Density-matrix bounds for BrCO as the C–Br bond stretches, (7e, 6o)

The model geometry is Cs, with these bond lengths in Å: C–O 1.15; C–Br 2.00. Angle: Br–C–O 130°. From there C–Br is set to r = 2, 2.4, 2.9, 3.4, 4 and 5 Å, the pieces moving rigidly. At each point H is the Coulomb Hamiltonian of 7 electrons in the 6 natural orbitals of a ²A′ CASSCF/cc-pVDZ solution, with 21 inner orbitals (16 a′, 5 a″) kept full. This finite model is defined by its integrals in double precision, and its lower bounds say nothing about the continuum.

Orbitals at 2 Å (Cs labels; main atomic weights):
1 (a′): σ(C–Br); Br 4p 40%, C 2s 37%
2 (a′): in-plane π(C–O); O 2p 71%, C 2p 27%
3 (a″): π(C–O); O 2p 69%, C 2p 29%
4 (a′): σ*(C–Br); Br 4p 37%, C 2p 25%, C 2s 24%
5 (a″): π*(C–O); C 2p 66%, O 2p 29%
6 (a′): σ*(C–Br); C 2p 54%, Br 4p 19%

E(r) is H's lowest doublet eigenvalue, in millihartree (mEh) from −2685.070 hartree. The correlation energy will mean its depth below Φ, the high-spin determinant of these orbitals with most weight in that state. How do the lower bounds hold up along this path, and what do they prove about its shape?

Energy bounds are rounded outwards (lower ones down, upper ones up). The gaps and percentages that follow come from the printed numbers.

⟨H⟩ is linear in the one- and two-electron density matrices (the moments), so its minimum under conditions that every state obeys is a lower bound, here certified in interval arithmetic. The minimizing moments are called the optimum. With annihilators a, occupations n = a†a and their total N, ⟨B†B⟩ ≥ 0 for any linear combination B of monomials aa (D), a†a† (Q) or a†a (G). For aaa (T1) or a†aa (T2), the three-electron terms cancel in ⟨B†B + BB†⟩ ≥ 0. With S_z = S = 1/2, the sum rules are ⟨X(N↑ − 4)⟩ = ⟨X(N↓ − 3)⟩ = ⟨XS₊⟩ = 0 for X = 1 or a†a.

Full CI gives the trial state Ψ (²A′), which is numerically exact, so the gaps below are the lower bounds' own slack.
r | natural occupations | weight of Φ | correlation energy | E ≤
2 Å | 1.98 1.96 1.94 1.01 0.06 0.05 | 0.93 | 88.3 | −88.093
2.4 Å | 1.98 1.95 1.95 1.00 0.06 0.06 | 0.94 | 90.5 | −107.730
2.9 Å | 1.99 1.95 1.95 1.00 0.06 0.06 | 0.94 | 88.1 | −121.356
3.4 Å | 1.99 1.95 1.95 1.00 0.06 0.06 | 0.94 | 87.5 | −124.776
4 Å | 1.99 1.95 1.95 1.00 0.06 0.06 | 0.95 | 87.2 | −125.213
5 Å | 1.99 1.95 1.95 1.00 0.06 0.06 | 0.95 | 87.1 | −124.954

Lower bounds, with each gap as a share of the correlation energy:
r | DQ | DQG | DQG+T1 | DQG+T1+T2
2 Å | −303 (243%) | −96.08 (9.0%) | −90.95 (3.2%) | −88.579 (0.55%)
2.4 Å | −346 (263%) | −115.47 (8.6%) | −110.68 (3.3%) | −108.436 (0.78%)
2.9 Å | −344 (253%) | −126.79 (6.2%) | −123.81 (2.8%) | −122.039 (0.78%)
3.4 Å | −340 (246%) | −129.50 (5.4%) | −127.10 (2.7%) | −125.454 (0.77%)
4 Å | −336 (242%) | −129.59 (5.0%) | −127.48 (2.6%) | −125.889 (0.78%)
5 Å | −335 (241%) | −129.14 (4.8%) | −127.20 (2.6%) | −125.630 (0.78%)
mean seconds | 0.1 | 0.2 | 0.4 | 2.4

Next is the DQG optimum, uncertified. An eigenvalue is the least value of a condition's mean square over B with coefficients of norm 1 (– if above −10⁻⁵).
r | DQG gap | largest difference from Ψ's occupations | T1 eigenvalue | T2 eigenvalue | gap closed by T1
2 Å | 7.987 | 0.014 | −0.012 | −0.015 | 64%
2.4 Å | 7.74 | 0.011 | −0.0094 | −0.014 | 62%
2.9 Å | 5.434 | 0.0069 | −0.0082 | −0.011 | 55%
3.4 Å | 4.724 | 0.0070 | −0.0082 | −0.011 | 51%
4 Å | 4.377 | 0.0063 | −0.0079 | −0.011 | 48%
5 Å | 4.186 | 0.0058 | −0.0067 | −0.010 | 46%

At 2 Å, where the DQG gap is largest in mEh, Ψ has the leading weights |222100⟩ 0.935, |220120⟩ 0.016, |211111⟩ 0.014 (digits are occupations of that point's natural orbitals, in order). The DQG optimum violates T1, for example on orbitals 1 [σ(C–Br)], 3 [π(C–O)], 4 [σ*(C–Br)] and 5 [π*(C–O)]. Take B₁ = a₄↑a₃↓a₁↓, B₂ = a₃↓a₁↓a₁↑ and B₃ = a₅↓a₅↑a₃↓ (braces are anticommutators).
rounded mean of | Ψ | DQG
{B₁†, B₁} = n₁↓n₃↓n₄↑ + (1−n₁↓)(1−n₃↓)(1−n₄↑) = 1 − n₁↓ − n₃↓ − n₄↑ + n₁↓n₃↓ + n₁↓n₄↑ + n₃↓n₄↑ | 0.9564 | 0.9611
{B₂†, B₂} = n₁↑n₁↓n₃↓ + (1−n₁↑)(1−n₁↓)(1−n₃↓) | 0.9560 | 0.9598
{B₃†, B₃} = n₃↓n₅↑n₅↓ + (1−n₃↓)(1−n₅↑)(1−n₅↓) | 0.0020 | 0.0019
{B₁†, B₂} = [n₁↓n₃↓ − (1−n₁↓)(1−n₃↓)]a†₄↑a₁↑ = −(1 − n₁↓ − n₃↓)a†₄↑a₁↑ | −0.0002 | −0.0022
{B₁†, B₃} = −[n₃↓ + (1−n₃↓)]a†₁↓a†₄↑a₅↓a₅↑ = −a†₁↓a†₄↑a₅↓a₅↑ | 0.0267 | 0.0512
{B₂†, B₃} = [n₃↓ + (1−n₃↓)]a†₁↑a†₁↓a₅↓a₅↑ = a†₁↑a†₁↓a₅↓a₅↑ | −0.0264 | −0.0463
For B = B₁ − B₂ − 14B₃, the last column gives ⟨B†B + BB†⟩ = 0.9611 + 0.9598 + 196×0.0019 + 2×0.0022 − 28×0.0512 − 28×0.0463 = −0.4323, against 0.8180 in Ψ. Alone, this 3×3 block gives E ≥ −95.89, closing 2.4% of the gap.

That optimum also violates T2, for example on orbitals 2 [in-plane π(C–O)], 3 [π(C–O)] and 5 [π*(C–O)]. Take B₁ = a†₂↑a₃↓a₂↓ and B₂ = a†₅↑a₅↓a₃↓.
rounded mean of | Ψ | DQG
{B₁†, B₁} = (1−n₂↑)n₂↓n₃↓ + n₂↑(1−n₂↓)(1−n₃↓) = n₂↑ − n₂↑n₂↓ − n₂↑n₃↓ + n₂↓n₃↓ | 0.0077 | 0.0066
{B₂†, B₂} = n₃↓(1−n₅↑)n₅↓ + (1−n₃↓)n₅↑(1−n₅↓) | 0.0022 | −0.0001
{B₁†, B₂} = −[n₃↓ + (1−n₃↓)]a†₂↓a†₅↑a₅↓a₂↑ = −a†₂↓a†₅↑a₅↓a₂↑ | −0.0023 | −0.0042
The last column's −0.0001 for B₂ is already impossible, and the cross term makes it worse. For B = B₁ + 2B₂, ⟨B†B + BB†⟩ = 0.0066 − 4×0.0001 − 4×0.0042 = −0.0106, against 0.0073 in Ψ. Alone, this 2×2 block gives E ≥ −95.99, closing 1.1% of the gap.

At 5 Å, Ψ has the leading weights |222100⟩ 0.945, |211111⟩ 0.021, |220120⟩ 0.013. The DQG optimum violates T1, for example on orbitals 1 [on C], 2 [π(C–O)] and 6 [π*(C–O)]. Take B₁ = a₂↓a₁↓a₁↑ and B₂ = a₆↓a₆↑a₂↓.
rounded mean of | Ψ | DQG
{B₁†, B₁} = n₁↑n₁↓n₂↓ + (1−n₁↑)(1−n₁↓)(1−n₂↓) = 1 − n₁↑ − n₁↓ − n₂↓ + n₁↑n₁↓ + n₁↑n₂↓ + n₁↓n₂↓ | 0.9694 | 0.9742
{B₂†, B₂} = n₂↓n₆↑n₆↓ + (1−n₂↓)(1−n₆↑)(1−n₆↓) | 0.0032 | 0.0010
{B₁†, B₂} = [n₂↓ + (1−n₂↓)]a†₁↑a†₁↓a₆↓a₆↑ = a†₁↑a†₁↓a₆↓a₆↑ | −0.0520 | −0.0619
In the last column the cross term's size exceeds the Cauchy–Schwarz limit √(0.9742×0.0010) = 0.0312. For B = B₁ + 11B₂, ⟨B†B + BB†⟩ = 0.9742 + 121×0.0010 − 22×0.0619 = −0.2666, against 0.2126 in Ψ. Alone, this 2×2 block, the better of two tried, gives E ≥ −129.09, closing 1.2% of the gap.

One point's lower bound and another's upper bound enclose E(5 Å) − E(4 Å), which the trial energies put at 0.259.
conditions | at least | at most | width over that
DQG | −129.14 − (−125.213) = −3.927 | −124.954 − (−129.59) = 4.636 | 3306%
DQG+T1 | −127.20 − (−125.213) = −1.987 | −124.954 − (−127.48) = 2.526 | 1742%
DQG+T1+T2 | −125.630 − (−125.213) = −0.417 | −124.954 − (−125.889) = 0.935 | 522%
Even the last rung cannot show that 4 Å is lower than 3.4 Å or 5 Å.